Relaxation rate of a facilitated spin chain with additive rates

In equilibrium the sites of an infinite chain independently hold 0 or 1, with probabilities 1/2 and 1/2. Site i is redrawn at a rate equal to the number of the sets {i − 1} and {i + 1, i + 3} that hold only 1's. Bound the generator's gap Δ.

All bounds are rounded outwards (lower ones down, upper ones up). The percentage width comes from the printed bounds.

Minus the generator is H = Σhᵢ, where hᵢ = g(1 − average over site i), and the rate g depends on the context, which is written with a dot for that site. A site with 111 on its right is always mobile, so that string can spread to free any site, and only constants are invariant.

On 2 free sites (in parentheses) between fixed ones, the slowest blocks of H are
0(00,01)101 (and 3 more with this spectrum): [[1,−1], [−1,1]]/2, eigenvalues 0, 1
0(00,01,10,11)111 (and 3 more with this spectrum): [[1,−1,0,0], [−1,2,0,−1], [0,0,2,−2], [0,−1,−2,3]]/2, characteristic polynomial x(4x³ − 16x² + 17x − 4), eigenvalues 0, 0.329, 1.26, 2.41
0(01,10,11)010 (and 2 more with this spectrum): [[1,0,−1], [0,1,−1], [−1,−1,2]]/2, eigenvalues 0, 1/2, 3/2
1(00,01,10,11)000 (and 2 more with this spectrum): [[1,0,−1,0], [0,1,0,−1], [−1,0,2,−1], [0,−1,−1,2]]/2, characteristic polynomial x(x − 1)(2x² − 4x + 1), eigenvalues 0, (2 − √2)/2, 1, (2 + √2)/2
1(00,01,10,11)101: [[2,−1,−1,0], [−1,2,0,−1], [−1,0,3,−2], [0,−1,−2,3]]/2, characteristic polynomial x(x − 1)(2x² − 8x + 7), eigenvalues 0, 1, (4 − √2)/2, (4 + √2)/2

On 3 free sites, the slowest blocks of H are
1(000,001,010,011,100,101,110,111)000 (and 1 more with this spectrum): [[1,0,0,0,−1,0,0,0], [0,1,0,0,0,−1,0,0], [0,0,2,−1,0,0,−1,0], [0,0,−1,2,0,0,0,−1], [−1,0,0,0,2,0,−1,0], [0,−1,0,0,0,2,0,−1], [0,0,−1,0,−1,0,3,−1], [0,0,0,−1,0,−1,−1,3]]/2, characteristic polynomial x(x − 1)²(2x² − 4x + 1)(2x³ − 8x² + 8x − 1), eigenvalues 0, 0.145, (2 − √2)/2, 1 (×2), 1.40, …
1(000,001,010,011,100,101,110,111)100: [[1,0,0,0,−1,0,0,0], [0,1,0,0,0,−1,0,0], [0,0,3,−1,0,0,−2,0], [0,0,−1,3,0,0,0,−2], [−1,0,0,0,2,0,−1,0], [0,−1,0,0,0,2,0,−1], [0,0,−2,0,−1,0,4,−1], [0,0,0,−2,0,−1,−1,4]]/2, characteristic polynomial x(x − 1)(2x − 3)(2x² − 7x + 1)(4x³ − 16x² + 17x − 4), eigenvalues 0, (7 − √41)/4, 0.329, 1, 1.26, …

Upper bounds. A test function Σₓe^(ikx)uₓ gives Δ ≤ f/S, its Dirichlet form over its variance, per site. Below, [w] is 1 where the string w occurs and 0 elsewhere. For u = [000000] at k = 0, f sums probability × rate × |change|² over one direction of each move that contributes: 00000(1→0)101 1/512 × 1/2 × 1; 00000(1→0)111 1/512 × 1/2 × 1; 1(1→0)00000 1/128 × 1/2 × 1. S is the Fourier sum of the covariances at all distances. The best few distinct bounds from each length of string, with k the best multiple of π/2 or π/3 for each u:
u | mean | covariance at distance 0, 1, … | k | S | f | Δ ≤
[0] | 1/2 | 1/4 | 0 | 1/4 | 3/16 | 3/4
[00] | 1/4 | 3/16, 1/16 | 0 | 5/16 | 3/32 | 3/10
[01] | 1/4 | 3/16, −1/16 | π | 5/16 | 7/32 | 7/10
[000] | 1/8 | 7/64, 3/64, 1/64 | 0 | 15/64 | 3/64 | 1/5
[001] | 1/8 | 7/64, −1/64, −1/64 | π/2 | 9/64 | 5/64 | 5/9
[0000] | 1/16 | 15/256, 7/256, 3/256, 1/256 | 0 | 37/256 | 3/128 | 6/37
[00000] | 1/32 | 31/1024, 15/1024, 7/1024, 3/1024, … | 0 | 83/1024 | 3/256 | 12/83
[000000] | 1/64 | 63/4096, 31/4096, 15/4096, 7/4096, … | 0 | 177/4096 | 3/512 | 8/59
Optimizing u on 2, 3, 7, 9 sites (2, 4, 64, 256 parameters, 0.3 s) gives Δ ≤ 0.287, 0.177, 0.0847, 0.0713 at k = 0.

Lower bounds. Let εₘ be the least nonzero level of m consecutive terms with the worst fixed boundary. Terms more than 3 apart commute, so their products are ≥ 0, and ‖h‖ ≤ 2. Squaring the block and adding its translates, as Knabe did, then gives Δ ≥ (mεₘ − 3² × 2)/(m − 3), which no length below makes positive. More flexibly, a semidefinite program makes Σᵢⱼhᵢhⱼ/(m − |i − j|) − γΣhᵢ/m + Y⊗1 − 1⊗Y ≥ 0 on the block, where Y acts on the excited states of m − 1 terms, within each class of strings that they connect. Over all translates Y cancels and only distant products are missing, so H² ≥ γH and Δ ≥ γ.
m | largest matrix | εₘ ≥ | that boundary | unknowns in Y | γ | seconds
4 | 16 | 0.0942 | 0…110 | 336 | fails (≈ −0.27) | 0.08
5 | 32 | 0.0659 | 0…110 | 1640 | fails (≈ −0.0092) | 1
6 | 64 | 0.0485 | 0…111 | 7320 | 0.00755 | 64
7 | 128 | 0.0381 | 0…111 | – | not run | 0.2
8 | 256 | 0.0318 | 0…111 | – | not run | 0.8

What mattered at m = 6. Each version of that inequality is limited by a worst block state (uncertified), whose products at distance 0, 1, … add up to about the best γ, in units of its energy. With Y = 0 it has 15, 27, 28, 10, 11, 9% of its energy on successive terms, whereas Y forces equal shares.
version | % of its energy in the leading contexts | products by distance | γ
Y = 0 | 0·111: 56, 0·101: 21, 1·111: 14, 1·011: 5, the rest: 4 | 1.161, −0.725, 0.242, −1.306, 0.091, 0.001 | none
no products beyond distance 3 | 0·111: 49, 0·101: 14, 1·111: 6, 1·100: 6, the rest: 25 | 1.101, −0.815, 0.229, −0.627 | none
full | 0·111: 59, 0·101: 16, 1·111: 6, 1·110: 4, the rest: 15 | 1.0838, −0.8099, 0.2467, −0.5776, 0.0612, 0.0033 | 0.00755

So 0.00755 ≤ Δ ≤ 0.0713, a width of 89% of the upper bound.